Moment bounds for a ligand-centred triangle of ions of spin 1, 1/2 and 1/2, with an extra electron

The cluster has six orbitals and nine electrons, with model parameters in eV:
- ion A: orbitals d₁ and d₂ at ε = −12; U = 8, J = 1
- ions B and C: orbital d₁ at ε = −6; U = 8
- ligand L: orbitals x and y at ε = −6; U = 4, J = 1.2
Each atom has Σ εᵢnᵢ + U Σ nᵢ↑nᵢ↓, plus Kanamori's (U − 5J/2)nᵢnⱼ − 2J Sᵢ·Sⱼ + J(c†ᵢ↑c†ᵢ↓cⱼ↓cⱼ↑ + h.c.) for each pair of its orbitals. The hopping −t Σσ (c†ᵢσ cⱼσ + h.c.) has t = 0.8 for A(d₁)–L(x); t = −0.4 for B(d₁)–L(x) and C(d₁)–L(x); t = 0.69 for B(d₁)–L(y); t = −0.69 for C(d₁)–L(y).

E(S) is this finite model's lowest energy with total spin S, measured from −41 eV, the rounded minimum without hopping. Do high-degree operators on single atoms or bilinears between atoms give the better lower bound?

Bounds are rounded outwards (lower ones down, upper ones up). Gaps and percentages come from the printed numbers.

Writing n(s) for n electrons with spin s, the interacting atoms have these lowest energies at and near their fillings:
- A: 1(1/2) at −12; 2(0) at −17; 2(1) at −19; 3(1/2) at −17
- B and C: 0(0) at 0; 1(1/2) at −6; 2(0) at −4
- L: 2(0) at −9.2; 2(1) at −11.6; 3(1/2) at −12; 4(0) at −12

Without hopping, a lowest state has 2(1) on A, 1(1/2) on B, 2(0) on C and 4(0) on L, at −19 − 6 − 4 − 12. With it, numerical eigenvectors give E(1/2) ≤ −0.7107 and E(3/2) ≤ −0.7897. For certified lower bounds we minimize ⟨H⟩ over symmetric moments that make ⟨X†Y⟩ positive semidefinite for X and Y in one list for the whole cluster, in a state annihilated by Σnᵢ − 9, by the total Sᶻ − S and S⁺, and by operators that lead to an impossible sector. The list always has 1, c, c† and the bilinears within each atom.

One route adds the bilinears between atoms, which gives the D, Q and G conditions. The other makes each interacting atom's density matrix positive, and adds the spin-½ parts of its cubic operators c†cc and quintic ones c†c†ccc, with adjoints, in which just one orbital, a hopping one, appears an odd number of times. For example, with A's orbitals numbered in order, the commutator of c₁↑ with that atom's energy is −12c₁↑ + 8n₁↓c₁↑ + 5n₂↑c₁↑ + 6n₂↓c₁↑ − S⁻₂c₁↓ + c†₁↓c₂↓c₂↑. Spin dressing adds Sᶻc↑ + S⁻c↓, with an ion's spin and another atom's hopping electron.

constraints | moments for each S | seconds | E(1/2) ≥ | E(3/2) ≥ | gap/|E(1/2)|
atomic density matrices | 176, 176 | 0.3 | −1.197 | −0.7973 | 68%
those + cubic | 386, 386 | 1.2 | −0.965 | −0.7902 | 36%
those + cubic + quintic | 706, 706 | 3.7 | −0.898 | −0.7902 | 26%
DQG | 578, 578 | 2.3 | −1.178 | −0.7898 | 66%
DQG + atomic density matrices | 590, 590 | 6.0 | −0.7812 | −0.7898 | 9.9%
both routes | 1024, 1024 | 19 | −0.7464 | −0.7898 | 5.0%
both + spin dressing | 1575, 1575 | 43 | −0.7263 | −0.7898 | 2.2%

For the doublet, which hopping takes down to −0.711 eV, DQG leaves 2.5 times the gap that the atomic route does. The trial states put the doublet 79 meV above the quartet, and the table proves at least 63.4 meV. These are some uncertified optimal moments for S = 1/2, each rounded on its own, where a hop is Σσ (c†c + h.c.).

mean of | first row | with cubic | DQG | last row | trial state, symmetrized
electrons in A(d₁) | 1.000 | 1.179 | 1.279 | 1.284 | 1.341
electrons in A(d₂) | 2.000 | 1.602 | 1.251 | 1.251 | 1.000
electrons in B(d₁) | 1.214 | 1.280 | 1.331 | 1.359 | 1.454
electrons in C(d₁) | 1.214 | 1.280 | 1.331 | 1.359 | 1.454
electrons in L(x) | 1.747 | 1.847 | 1.944 | 1.886 | 1.884
electrons in L(y) | 1.824 | 1.813 | 1.863 | 1.861 | 1.867
spin squared on A | 0.750 | 1.024 | 1.281 | 1.327 | 1.571
spin squared on B | 0.589 | 0.540 | 0.501 | 0.480 | 0.409
spin squared on C | 0.589 | 0.540 | 0.501 | 0.480 | 0.409
hop A(d₁)–L(x) | 1.005 | 0.677 | 0.270 | 0.503 | 0.526
hop B(d₁)–L(x) | −0.509 | −0.278 | −0.199 | −0.221 | −0.181
hop B(d₁)–L(y) | 0.610 | 0.643 | 0.471 | 0.498 | 0.479
hop C(d₁)–L(x) | −0.509 | −0.278 | −0.199 | −0.221 | −0.181
spin product of A and B | −0.246 | −0.246 | −0.249 | −0.356 | −0.424

Scaling every hopping changes the comparison as follows, leaving out S = 3/2 (within 1 meV throughout).

S | factor | E(S) ≤ | with cubic | gap | DQG | gap
1/2 | 0.25 | −0.0525 | −0.0690 | 31% | −0.662 | 1161%
1/2 | 0.5 | −0.2015 | −0.2693 | 34% | −0.770 | 282%
1/2 | 2 | −2.2881 | −2.867 | 25% | −2.492 | 8.9%
1/2 | 4 | −6.9253 | −7.393 | 6.8% | −6.9268 | 0.022%